Exact dimer ground states of a spin-½ chain with one dimer and a lone spin per cell

Each cell n ∈ ℤ has spins aₙ, bₙ and cₙ of length ½ (ħ = 1), in that order. With Tₙ = aₙ + bₙ,

H = D + λV, D = Σₙ 0.5 Tₙ², V = Σₙ [bₙ·Tₙ₊₁ − cₙ·Tₙ₊₁].

Singlets on these dimers have energy 0. Bracket the range −λ₋ ≤ λ ≤ λ₊ in which no state is lower.

Bounds are rounded outwards (lower ones down, upper ones up), but values after ≈ are rounded to the nearest. Percentages come from the printed bounds.

If C is a spin, or a sum of spins, outside a dimer of total spin T, and has length at most ℓ, then −r T²/2 ≤ C·T ≤ ℓ T²/2, with r = 1 for ℓ = ½ and ℓ + 1 otherwise, the triplet being the worst case. H ≥ 0 as long as each dimer's term in D pays for its terms in λV.

For λ > 0, the terms of V, grouped by dimer, obey bₙ₋₁·Tₙ − cₙ₋₁·Tₙ ≥ −(1 + 1/2) Tₙ²/2, so λ₊ ≥ 2/3. H is also the sum of the translates of

0.5 T₂² + λ[b₁·T₂ − c₁·T₂],

which on b₁…b₂ first turns negative at |λ| = 0.7071 for total spin 1 (and no sooner for any other), so λ₊ ≥ 0.707.

Any state with ⟨λV⟩ < 0 wins once |λ| > ⟨D⟩/|⟨V⟩|. Trial states that gained little or nothing are left out. As a product state that repeats every two cells, couple c₁ + b₂ (spin 1) with a₃ to total spin ½, pointing up, so that, for example, ⟨c₁·a₃⟩ = −1/2, ⟨cᶻ₁⟩ = 1/3 and ⟨aᶻ₃⟩ = −1/6; likewise c₂ + b₃ with a₄, pointing down. Per cell this has ⟨D⟩ = 29/36 and ⟨V⟩ = −11/12, so λ₊ ≤ 29/33 ≈ 0.8788. The best state of a finite run, with singlets and unpolarized lone spins elsewhere, gives λ₊ ≤ 0.8610 on a₁…b₃ (total spin 1), 0.8350 on c₁…b₄ (3/2), 0.8050 on a₁…b₄ (3/2) and 0.7956 on c₁…b₅ (2). Matrix-product states of bond dimension χ give λ₊ ≤ 0.8733/1.1652 ≤ 0.7495 (χ = 4), 0.7900/1.0779 ≤ 0.733 (χ = 8) and 0.7761/1.0617 ≤ 0.731 (χ = 16). Sharing each term among its copies in a cluster, equally or optimally, gives these lower bounds on λ₊:

best cluster tried of each length | equal shares | optimized | short of 0.731 by | time
b₁…b₂ | 0.707 | 0.707 | 3.3% | 0.02 s
b₁…c₂ | 0.707 | 0.707 | 3.3% | 0.02 s
b₁…a₃ | 0.707 | 0.707 | 3.3% | 0.03 s
b₁…b₃ | 0.707 | 0.710 | 2.9% | 0.04 s
b₁…c₃ | 0.707 | 0.710 | 2.9% | 0.07 s
c₁…b₄ | 0.637 | 0.711 | 2.7% | 0.09 s
b₁…b₄ | 0.707 | 0.718 | 1.8% | 0.2 s
b₁…c₄ | 0.707 | 0.718 | 1.8% | 0.7 s
c₁…b₅ | 0.655 | 0.719 | 1.6% | 4 s

So 0.719 ≤ λ₊ ≤ 0.731. The lower bound comes from the row c₁…b₅, and the upper from the state with χ = 16, by separate certificates that are not printed.

For λ < 0, the terms of −V, grouped by dimer, obey cₙ₋₁·Tₙ − bₙ₋₁·Tₙ ≥ −(1 + 1/2) Tₙ²/2, so λ₋ ≥ 2/3. H is also the sum of the translates of

0.5 T₂² + λ[b₁·T₂ − c₁·T₂],

which on b₁…b₂ first turns negative at |λ| = 0.7071 for total spin 1 (and no sooner for any other), so λ₋ ≥ 0.707.

As a product state that repeats every cell, couple c₁ with a₂ to a singlet, so that ⟨c₁·a₂⟩ = −3/4; point b₁ up. Per cell this has ⟨D⟩ = 3/4 and ⟨V⟩ = 1, so λ₋ ≤ 3/4. Finite runs give λ₋ ≤ 0.7436 on a₁…b₃ (total spin 0), 0.7351 on c₁…b₄ (½), 0.7293 on a₁…b₄ (½) and 0.7258 on c₁…b₅ (1). Matrix-product states give λ₋ ≤ 0.9325/1.3014 ≤ 0.7166 (χ = 4) and 0.8397/1.1825 ≤ 0.7102 (χ = 8). Clusters give these lower bounds on λ₋:

best cluster tried of each length | equal shares | optimized | short of 0.7102 by | time
b₁…b₂ | 0.7071 | 0.7071 | 0.44% | 0.02 s
b₁…c₂ | 0.7071 | 0.7071 | 0.44% | 0.02 s
b₁…a₃ | 0.7071 | 0.7071 | 0.44% | 0.02 s
b₁…b₃ | 0.7071 | 0.7083 | 0.27% | 0.04 s
b₁…c₃ | 0.7071 | 0.7083 | 0.27% | 0.06 s
b₁…a₄ | 0.7071 | 0.7083 | 0.27% | 0.07 s
b₁…b₄ | 0.7071 | 0.7089 | 0.18% | 0.2 s
b₁…c₄ | 0.7071 | 0.7089 | 0.18% | 0.8 s
b₁…a₅ | 0.7071 | 0.7089 | 0.18% | 4 s

So 0.7089 ≤ λ₋ ≤ 0.7102. The lower bound comes from the row b₁…b₄, and the upper from the state with χ = 8, by separate certificates that are not printed.